A lower bound worked in full for triplet PCP with C–P1 at 2.4 Å, (4e, 4o)

The model geometry, chosen for the triplet, is linear, with these bond lengths in Å: each C–P 1.63. From there C–P1 is set to 2.4 Å, the pieces moving rigidly. H is the Coulomb Hamiltonian of 4 electrons in the 4 natural orbitals of a ³A₂ CASSCF/def2-SVP solution, with 16 inner orbitals (10 a₁, 3 b₁, 3 b₂) kept full.

Orbitals (C2v labels; main atomic weights):
1 (a₁): σ(C–P1); C 2p 40%, P1 3p 40%
2 (b₁), 3 (b₂): P1 3pπ
4 (a₁): σ*(C–P1); P1 3p 57%, C 2p 24%

With E_pq = Σ_σ a†_pσ a_qσ, and leaving out the constant energy of the nuclei and inner orbitals, H = Σ h_pq E_pq + ½ Σ (pq|rs)(E_pq E_rs − δ_qr E_ps). The integrals below, rounded to whole millihartrees (mEh), define this finite model, whose lower bounds say nothing about the continuum. Those not related to them by permutation symmetry are zero.
h₁₁ = −1489, h₂₂ = −1333, h₃₃ = −1333, h₄₄ = −1236, h₁₄ = 38
(11|11) = 450, (22|22) = 424, (33|33) = 424, (44|44) = 448, (11|22) = 291, (11|33) = 291, (11|44) = 434, (22|33) = 377, (22|44) = 328, (33|44) = 328
(12|12) = 10, (13|13) = 10, (14|14) = 140, (23|23) = 24, (24|24) = 16, (34|34) = 16
(11|14) = 85, (12|24) = −11, (13|34) = −11, (14|22) = −72, (14|33) = −72, (14|44) = 54

Enclose its lowest triplet energy E by a trial state and a certificate short enough to check.

Energy bounds are rounded outwards (lower ones down, upper ones up), and floors on eigenvalues and the certificate's constant are rounded down. Gaps come from the printed energies.

The determinant Φ with occupations |2110⟩ and parallel open spins has E₀ = 2h₁₁ + h₂₂ + h₃₃ + (11|11) + 2(11|22) + 2(11|33) + (22|33) − (12|12) − (13|13) − (23|23) = −3697. These orthogonal functions have its spin:
E₄₁²Φ/2, with coupling to Φ (14|14) = 140, lies −2h₁₁ + 2h₄₄ − (11|11) + (44|44) − 2(11|22) − 2(11|33) + 2(22|44) + 2(33|44) + (12|12) + (13|13) − (24|24) − (34|34) = 640 above it
E₄₂E₂₁Φ, with squared norm 2 and coupling to Φ h₁₄ + (11|14) + (12|24) + (14|22) + (14|33) = −32
E₃₁E₄₃Φ, with squared norm 2 and coupling to Φ −h₁₄ − (11|14) + (12|24) + 2(13|34) − (14|22) − (14|33) = −12
On Φ and these, H − E₀ has the lower triangle [0; 140, 640; −32, −19, 532; −12, 63, −138, 508]. The coefficients 1, −0.21, 0.06, 0.06 give E ≤ −3697 − 34.2144/1.0585 ≤ −3729.32. Full CI, which is numerically exact, gives E ≤ −3729.327, so the correlation energy E₀ − E is 32.327 mEh.

On 4 electrons, H is a sum over pairs of K = (h + h′)/3 + v, where h and h′ act on the pair's two electrons and v is their repulsion. A triplet has on average 2 singlet and 4 triplet pairs. Each costs at least K's lowest eigenvalue for its spin (the D condition). The normalized pair 11 has 2×(−1489)/3 + 450 = −542.7, and 12 has (−1489 − 1333)/3 + 291 ± 10. Here are K's blocks, as rounded lower triangles, each with a floor on its eigenvalues that was proved by exact elimination.
Singlet 11, 14, 22, 33, 44: [−542.7; 138.1, −334.3; 10.0, −15.6, −464.7; 10.0, −15.6, 24.0, −464.7; 140.0, 94.3, 16.0, 16.0, −376.0] ≥ −644.9
Singlet 12, 24: [−639.7; −70.3, −512.3] ≥ −670.9
Singlet 13, 34: [−639.7; −70.3, −512.3] ≥ −670.9
Singlet 23: at least −487.7
Triplet 12, 24: [−659.7; 48.3, −544.3] ≥ −677.3
Triplet 13, 34: [−659.7; 48.3, −544.3] ≥ −677.3
Triplet 14: at least −614.4
Triplet 23: at least −535.7
So E ≥ −2×670.9 − 4×677.3 = −4051.0, a gap of 995% of the correlation energy.

Holes give the Q condition. The full shell has the Fock elements F₁₁ = −1489 + 450 + 2×291 − 10 + 2×291 − 10 + 2×434 − 140 = 833, F₂₂ = −1333 + 424 + 2×291 − 10 + 2×377 − 24 + 2×328 − 16 = 1033, F₃₃ = −1333 + 424 + 2×291 − 10 + 2×377 − 24 + 2×328 − 16 = 1033, F₄₄ = −1236 + 448 + 2×434 − 140 + 2×328 − 16 + 2×328 − 16 = 1220 and F₁₄ = −89, and the energy tr(h + F) = −1272. Its 4 holes have −F for h and the same repulsion, and form 2 singlet and 4 triplet pairs.
Singlet 11, 14, 22, 33, 44: [−105.3; 162.2, −110.3; 10.0, −15.6, −264.7; 10.0, −15.6, 24.0, −264.7; 140.0, 118.3, 16.0, 16.0, −365.3] ≥ −437.1
Singlet 12, 24: [−321.0; −53.3, −407.0] ≥ −432.6
Singlet 13, 34: [−321.0; −53.3, −407.0] ≥ −432.6
Singlet 23: at least −287.7
Triplet 12, 24: [−341.0; 31.3, −439.0] ≥ −448.2
Triplet 13, 34: [−341.0; 31.3, −439.0] ≥ −448.2
Triplet 14: at least −390.4
Triplet 23: at least −335.7
So E ≥ −1272 − 2×437.1 − 4×448.2 = −3939.0, a gap of 649%.

Subtracting squares first does better. Let γ_pq = ⟨E_pq⟩ and Γ_pq,rs = Σ_στ ⟨a†_pσ a†_qτ a_sτ a_rσ⟩ = Γ_qp,sr = Γ_rs,pq in a real state, so that ⟨H⟩ = Σ h_pq γ_pq + ½ Σ (pr|qs) Γ_pq,rs. ‖B‖² is ⟨B†B⟩ summed over any spin components, P†_pq = a†_p↑a†_q↓ + a†_q↑a†_p↓ (one term if p = q), and σ_pq = a†_p σ a_q with Pauli's matrices.
s₁ = ‖P†₁₁ + 0.99P†₁₄ + 0.23P†₄₄‖² = 3.0131 − 1.9801γ₁₁ − 1.033γ₄₄ − 2.4354γ₁₄ + 0.5Γ₁₁,₁₁ + 0.9801Γ₁₄,₁₄ + 0.9801Γ₁₄,₄₁ + 0.02645Γ₄₄,₄₄ + 1.98Γ₁₁,₁₄ + 0.23Γ₁₁,₄₄ + 0.4554Γ₁₄,₄₄
s₂ = ‖E₂₂ + E₃₃ − E₁₁ − 0.79E₄₄‖² = γ₁₁ + γ₂₂ + γ₃₃ + 0.6241γ₄₄ + Γ₁₁,₁₁ − 2Γ₁₂,₁₂ − 2Γ₁₃,₁₃ + 1.58Γ₁₄,₁₄ + Γ₂₂,₂₂ + 2Γ₂₃,₂₃ − 1.58Γ₂₄,₂₄ + Γ₃₃,₃₃ − 1.58Γ₃₄,₃₄ + 0.6241Γ₄₄,₄₄
s₃ = ‖σ₁₄ − 0.2σ₄₁ + 0.09σ₂₂ + 0.09σ₃₃‖² = 0.12γ₁₁ + 0.0243γ₂₂ + 0.0243γ₃₃ + 3γ₄₄ − 2.08Γ₁₄,₁₄ − 1.04Γ₁₄,₄₁ − 0.0243Γ₂₂,₂₂ − 0.0162Γ₂₃,₂₃ − 0.0324Γ₂₃,₃₂ − 0.0243Γ₃₃,₃₃ + 1.2Γ₁₁,₄₄ − 0.288Γ₁₂,₂₄ − 0.144Γ₁₂,₄₂ − 0.288Γ₁₃,₃₄ − 0.144Γ₁₃,₄₃
s₄ = ‖P†₁₁ + 0.46P†₂₂ + 0.46P†₃₃ + 0.22P†₄₄‖² = 1.4716 − γ₁₁ − 0.2116γ₂₂ − 0.2116γ₃₃ − 0.0484γ₄₄ + 0.5Γ₁₁,₁₁ + 0.1058Γ₂₂,₂₂ + 0.1058Γ₃₃,₃₃ + 0.0242Γ₄₄,₄₄ + 0.46Γ₁₁,₂₂ + 0.46Γ₁₁,₃₃ + 0.22Γ₁₁,₄₄ + 0.2116Γ₂₂,₃₃ + 0.1012Γ₂₂,₄₄ + 0.1012Γ₃₃,₄₄

In ⟨H⟩ − 130.6s₁ − 9.1s₂ − 69.5s₃ − 9.7s₄, these coefficients change:
constant: −3.0131×130.6 − 1.4716×9.7 ≥ −407.79
γ₁₁: −1489 + 1.9801×130.6 − 9.1 − 0.12×69.5 + 9.7 ≈ −1238.14
γ₂₂: −1333 − 9.1 − 0.0243×69.5 + 0.2116×9.7 ≈ −1341.74
γ₃₃: −1333 − 9.1 − 0.0243×69.5 + 0.2116×9.7 ≈ −1341.74
γ₄₄: −1236 + 1.033×130.6 − 0.6241×9.1 − 3×69.5 + 0.0484×9.7 ≈ −1314.8
γ₁₄: 76 + 2.4354×130.6 ≈ 394.06
Γ₁₁,₁₁: 225 − 0.5×130.6 − 9.1 − 0.5×9.7 = 145.75
Γ₁₂,₁₂: 291 + 2×9.1 = 309.2
Γ₁₃,₁₃: 291 + 2×9.1 = 309.2
Γ₁₄,₁₄: 434 − 0.9801×130.6 − 1.58×9.1 + 2.08×69.5 ≈ 436.18
Γ₁₄,₄₁: 140 − 0.9801×130.6 + 1.04×69.5 ≈ 84.28
Γ₂₂,₂₂: 212 − 9.1 + 0.0243×69.5 − 0.1058×9.7 ≈ 203.56
Γ₂₃,₂₃: 377 − 2×9.1 + 0.0162×69.5 ≈ 359.93
Γ₂₃,₃₂: 24 + 0.0324×69.5 ≈ 26.25
Γ₂₄,₂₄: 328 + 1.58×9.1 ≈ 342.38
Γ₃₃,₃₃: 212 − 9.1 + 0.0243×69.5 − 0.1058×9.7 ≈ 203.56
Γ₃₄,₃₄: 328 + 1.58×9.1 ≈ 342.38
Γ₄₄,₄₄: 224 − 0.02645×130.6 − 0.6241×9.1 − 0.0242×9.7 ≈ 214.63
Γ₁₁,₁₄: 170 − 1.98×130.6 ≈ −88.59
Γ₁₁,₂₂: 10 − 0.46×9.7 ≈ 5.54
Γ₁₁,₃₃: 10 − 0.46×9.7 ≈ 5.54
Γ₁₁,₄₄: 140 − 0.23×130.6 − 1.2×69.5 − 0.22×9.7 ≈ 24.43
Γ₁₂,₂₄: −22 + 0.288×69.5 ≈ −1.98
Γ₁₂,₄₂: −144 + 0.144×69.5 ≈ −133.99
Γ₁₃,₃₄: −22 + 0.288×69.5 ≈ −1.98
Γ₁₃,₄₃: −144 + 0.144×69.5 ≈ −133.99
Γ₁₄,₄₄: 108 − 0.4554×130.6 ≈ 48.52
Γ₂₂,₃₃: 24 − 0.2116×9.7 ≈ 21.95
Γ₂₂,₄₄: 16 − 0.1012×9.7 ≈ 15.02
Γ₃₃,₄₄: 16 − 0.1012×9.7 ≈ 15.02
Sharing each, unrounded, among its equal moments gives new integrals, and a new K.
Singlet 11, 14, 22, 33, 44: [−533.93; 30.24, −330.52; 5.54, −15.56, −487.37; 5.54, −15.56, 21.95, −487.37; 24.43, 127.19, 15.02, 15.02, −447.27] ≥ −541.14
Singlet 12, 24: [−540.76; −2.31, −527.13] ≥ −541.15
Singlet 13, 34: [−540.76; −2.31, −527.13] ≥ −541.15
Singlet 23: at least −508.32
Triplet 12, 24: [−560.76; 0.33, −559.13] ≥ −560.83
Triplet 13, 34: [−560.76; 0.33, −559.13] ≥ −560.83
Triplet 14: at least −499.08
Triplet 23: at least −560.82
So E ≥ −407.79 − 2×541.15 − 4×560.83 = −3733.41, a gap of 13%, and with the short trial state −3733.41 ≤ E ≤ −3729.32.

What each square buys, with the weights optimized afresh each time:
square | E ≥ with those up to it | E ≥ with all but it
s₁ | −3805.3 | −3990
s₂ | −3793.5 | −3765.1
s₃ | −3736.2 | −3793.5
s₄ | −3733.4 | −3736.2

A semidefinite program over all squares of aa, a†a† and a†a (DQG) certifies −3730.506 (a gap of 3.6%, in 0.07 s). Adding T1 and T2′, the sums of two squares of cubic operators whose three-electron terms cancel, gives −3729.328 (exact but for rounding).